Hydrogen at the focus of a hard half spheroid

Let r₁ and r₂ be the distances from z = −1 and z = 1 on the axis. An electron is kept to r₁ + r₂ < 3 and z > 0, with ψ = 0 on the boundary and H = −½∇² − 1/r₂, in atomic units. Enclose E, the lowest level with L_z = 0, in the 3D continuum.

Bounds are rounded outwards (lower ones down, upper ones up), as are the least and greatest ratios before they are added. Gaps come from the printed numbers.

Removing the wall gives E ≥ −1/2. The ball of radius 0.5 about the nucleus fits inside, so a local-energy bound in it gives E ≤ 14.75. The ball of radius 1.5 contains the cavity, so a local-energy bound in it gives E ≥ 0.4370.

With ξ, η = (r₁ ± r₂)/2 and ψ = f(ξ)g(η), 2r₁r₂(H − ε)ψ/ψ = α(ξ) + β(η), where
  αf = (1 − ξ²)f″ − 2ξf′ − (2εξ² + 2ξ)f,
  βg = (η² − 1)g″ + 2ηg′ + (2εη² − 2η)g.
For positive f and g that vanish at the wall, min α + min β ≥ 0 proves E ≥ ε, and max α + max β ≤ 0 proves E ≤ ε, since (H − ε)ψ/ψ then has one sign (Barta). Put ξ = 1 + ½t in f and η = 1 − t in g, with derivatives in t from now on. When a quotient's numerator and denominator are expanded in t^j(1 − t)^(n − j), it is a weighted mean of the ratios of their coefficients.

At ε = 3.59:
  αf = −(4t + t²)f″ − (4 + 2t)f′ − (9.18 + 8.18t + 1.795t²)f, and a finite α needs f″(1) = −(6/5)f′(1),
  f = (1 − t)(58 − 9t − 12t² + 3t³) = 58 − 67t − 3t² + 15t³ − 3t⁴,
  α = (−264.44 + 58.18t + 7.67t² + 26.775t³ − 3t⁴ − 5.385t⁵)/(58 − 9t − 12t² + 3t³),
  with ratios −264.44/58 ≈ −4.5593, −1264.02/281 ≈ −4.4983, −2404.01/532 ≈ −4.5188, −2245.535/493 ≈ −4.5548, −1015.92/224 ≈ −4.5354, −180.2/40 ≈ −4.5050.
  βg = −(2t − t²)g″ − (2 − 2t)g′ + (5.18 − 12.36t + 7.18t²)g, and a finite β needs g″(1) = 0,
  g = (1 − t)(13 + 17t − 2t² − 6t³ + t⁵) = 13 + 4t − 19t² − 4t³ + 6t⁴ + t⁵ − t⁶,
  β = (59.34 + 79.38t − 17.14t² − 14.3t³ − 0.2t⁴ + 4.1t⁵ − 12.36t⁶ + 7.18t⁷)/(13 + 17t − 2t² − 6t³ + t⁵),
  with ratios 59.34/13 ≈ 4.5646, 494.76/108 ≈ 4.5811, 1705.28/373 ≈ 4.5718, 3167.6/694 ≈ 4.5643, 3435.7/751 ≈ 4.5748, 2183.14/473 ≈ 4.6155, 744/161 ≈ 4.6211, 106/23 ≈ 4.6087.
Since −4.560 + 4.564 > 0, E ≥ 3.59.

At ε = 3.8:
  αf = −(4t + t²)f″ − (4 + 2t)f′ − (9.6 + 8.6t + 1.9t²)f,
  f = (1 − t)(36 − 5t − 8t² + 2t³) = 36 − 41t − 3t² + 10t³ − 2t⁴,
  α = (−181.6 + 32.4t + 3.4t² + 19.1t³ − 2t⁴ − 3.8t⁵)/(36 − 5t − 8t² + 2t³),
  with ratios −181.6/36 ≈ −5.044, −875.6/175 ≈ −5.003, −1683/332 ≈ −5.069, −1592.3/308 ≈ −5.170, −732/140 ≈ −5.229, −132.5/25 ≈ −5.300.
  βg = −(2t − t²)g″ − (2 − 2t)g′ + (5.6 − 13.2t + 7.6t²)g,
  g = (1 − t)(5 + 7t − t² − 3t³ + t⁴) = 5 + 2t − 8t² − 2t³ + 4t⁴ − t⁵,
  β = (24 + 37.2t − 8t² − 50.4t³ + 67.6t⁴ − 36t⁵ + 7.6t⁶)/(5 + 7t − t² − 3t³ + t⁴),
  with ratios 24/5 ≈ 4.800, 181.2/37 ≈ 4.897, 538/109 ≈ 4.936, 769.6/163 ≈ 4.721, 600.4/131 ≈ 4.583, 246/54 ≈ 4.556, 42/9 ≈ 4.667.
Since −5.00 + 4.94 < 0, E ≤ 3.8.

Polynomials fitted to flatten α and β do better, and are checked exactly. Numerical solutions guide the fits and each ε. The ranges are taken at ε ≈ E, and gaps are relative to the rise 4.12 above the free level. Degree 2 gave no enclosure.
degree | range of α | range of β | lower | upper | relative gap | seconds
3 | 1.0 | 0.59 | 2.9 | 4.4 | 0.36 | 0.2
4 | 0.031 | 0.42 | 3.45 | 3.80 | 0.085 | 0.1
6 | 7.6e-5 | 0.0021 | 3.6193 | 3.6209 | 3.9e-4 | 0.1
8 | 4.9e-8 | 2.0e-4 | 3.61997 | 3.62012 | 3.6e-5 | 0.1
11 | 4.1e-11 | 1.2e-6 | 3.62004204 | 3.62004285 | 2.0e-7 | 0.1
15 | 1.4e-14 | 1.4e-9 | 3.6200424413 | 3.6200424424 | 2.7e-10 | 0.2
α and β approach the separation constants −4.609 and 4.609 (uncertified).

Varying the wall's ξ:
wall's ξ | lower | upper
1.35 | 5.90614 | 5.90615
1.5 | 3.62004 | 3.62005
1.7 | 2.06138 | 2.06139
1.9 | 1.23236 | 1.23237